Charge transfer with three strictly correlated electrons on 7 sites of a kagome lattice

A finite lattice model has three electrons, at most two per site. Along two unit vectors at 60°, the sites are A (2,0), B (3,0), C (2,1), D (0,2), E (1,2), F (2,2), G (3,2):

    A B
     C
  D E F G

The Coulomb pair energy 100/r is rounded to w = 100, 58, 50, 38, 33 at squared distances r² = 1, 3, 4, 7, 9. A pair on one site has w = 300. For 0 ≤ x ≤ 0.8 the mean occupations are ρ = A 0.8 − x, B 0.4, C 0.1 + x, D 0.6, E 0.3, F x, G 0.8 − x. A plan is a mixture of configurations (lists of occupied sites) with these means, and V(x) is the least mean repulsion of any plan.

The pair energies are
    A   B   C   D   E   F   G
A 300 100 100  50  58  50  38
B     300 100  38  50  58  50
C         300  58 100 100  58
D             300 100  50  33
E                 300 100  50
F                     300 100
G                         300

Lower bounds. For a potential u on the sites, let c be the least of repulsion minus summed u over the 77 configurations. Averaging over a plan gives V(x) ≥ c + Σ u_i ρ_i(x), a line of slope u_C + u_F − u_A − u_G. Each u below is optimal at the stated x, and a configuration that attains c is in brackets.
1. At x = 0, u = (62, 62, 75, 0, 25, 25, 0) has c = 208 − 149 = 59 (ABE) and Σuρ = 89.4 + 38x, so V ≥ 148.4 + 38x.
2. At x = 0.8, u = (42, 50, 112, 0, 62, 70, 8) has c = 250 − 224 = 26 (ACF) and Σuρ = 89.8 + 132x, so V ≥ 115.8 + 132x.
3. Lines 1 and 2 cross at x ≈ 0.35, where u = (51, 47, 104, 4, 54, 54, 0) has c = 250 − 209 = 41 (ACF) and Σuρ = 88.6 + 107x, so V ≥ 129.6 + 107x.
4. Lines 1 and 3 cross at x ≈ 0.27, where u = (51, 47, 79, 4, 29, 29, 0) has c = 196 − 130 = 66 (ACG) and Σuρ = 78.6 + 57x, so V ≥ 144.6 + 57x.
5. Lines 2 and 3 cross at x ≈ 0.55, where u = (50, 46, 108, 8, 63, 59, 0) has c = 250 − 217 = 33 (ACF) and Σuρ = 92.9 + 117x, so V ≥ 125.9 + 117x.
6. Lines 3 and 5 cross at x = 0.37, where u = (51, 47, 108, 8, 62, 58, 0) has c = 250 − 217 = 33 (ACF) and Σuρ = 93.8 + 115x, so V ≥ 126.8 + 115x.
7. Lines 2 and 5 cross at x ≈ 0.67, where u = (42, 42, 104, 0, 59, 59, 0) has c = 250 − 205 = 45 (ACF) and Σuρ = 78.5 + 121x, so V ≥ 123.5 + 121x.

Upper bounds. At both ends, and wherever the highest line changes, a plan attains it:
x = 0: 0.4 ADG + 0.2 ABE + 0.2 BDG + 0.1 ACG + 0.1 AEG costs 0.4·121 + 0.2·208 + 0.2·121 + 0.1·196 + 0.1·146 = 148.4.
Lines 1 and 4, x = 3.8/19 = 0.2: 0.3 AEG + 0.2 ADG + 0.2 BCD + 0.2 BDF + 0.1 ACG costs 0.3·146 + 0.2·121 + 0.2·196 + 0.2·146 + 0.1·196 = 156.
Lines 4 and 3, x = 15/50 = 0.3: 0.3 AEG + 0.2 BCD + 0.2 BDF + 0.1 ACG + 0.1 ADF + 0.1 CDG costs 0.3·146 + 0.2·196 + 0.2·146 + 0.1·196 + 0.1·150 + 0.1·149 = 161.7.
Lines 3 and 6, x = 2.8/8 = 0.35: 0.3 AEG + 0.2 BCD + 0.2 BDF + 0.15 CDG + 0.1 ACF + 0.05 ADF costs 0.3·146 + 0.2·196 + 0.2·146 + 0.15·149 + 0.1·250 + 0.05·150 = 167.05.
Lines 6 and 5, x = 0.9/2 = 0.45: 0.25 CDG + 0.2 BCE + 0.2 BDF + 0.15 ADF + 0.1 ACF + 0.1 AEG costs 0.25·149 + 0.2·250 + 0.2·146 + 0.15·150 + 0.1·250 + 0.1·146 = 178.55.
Lines 5 and 7, x = 2.4/4 = 0.6: 0.3 CDF + 0.2 BCE + 0.2 BDF + 0.1 ACF + 0.1 AEG + 0.1 CDG costs 0.3·208 + 0.2·250 + 0.2·146 + 0.1·250 + 0.1·146 + 0.1·149 = 196.1.
Lines 7 and 2, x = 7.7/11 = 0.7: 0.4 CDF + 0.2 BCE + 0.2 BDF + 0.1 ACF + 0.1 CEG costs 0.4·208 + 0.2·250 + 0.2·146 + 0.1·250 + 0.1·208 = 208.2.
x = 0.8: 0.6 CDF + 0.2 BCE + 0.1 BCF + 0.1 BEF costs 0.6·208 + 0.2·250 + 0.1·258 + 0.1·208 = 221.4.
Mixing neighbouring plans attains it in between, so V is exact throughout. Its greatest sag below its end-to-end chord is 14.08, and relative to that the largest gap was 36% with 2 lines, 13% with 3 or 4 and 2.1% with 5 or 6.

At a kink two potentials are optimal, so their difference stops a combination of counts n from fluctuating:
x | slope | in every optimal plan
0.2 | 38 → 57 | 19n(B) + 15n(A) + 4n(G) = 19, and also n(AB) = 1
0.3 | 57 → 107 | n(CEF) = 1
0.35 | 107 → 115 | 2n(E) + n(CDF) = 2
0.45 | 115 → 117 | n(EF) − n(AB) = 0
0.6 | 117 → 121 | n(FG) − n(AD) = 0
0.7 | 121 → 132 | 3n(F) − 5n(E) − 8n(AD) = −5, and also n(EF) = 1
For any bias b between 57 and 107, V(x) − bx is least at x = 0.3.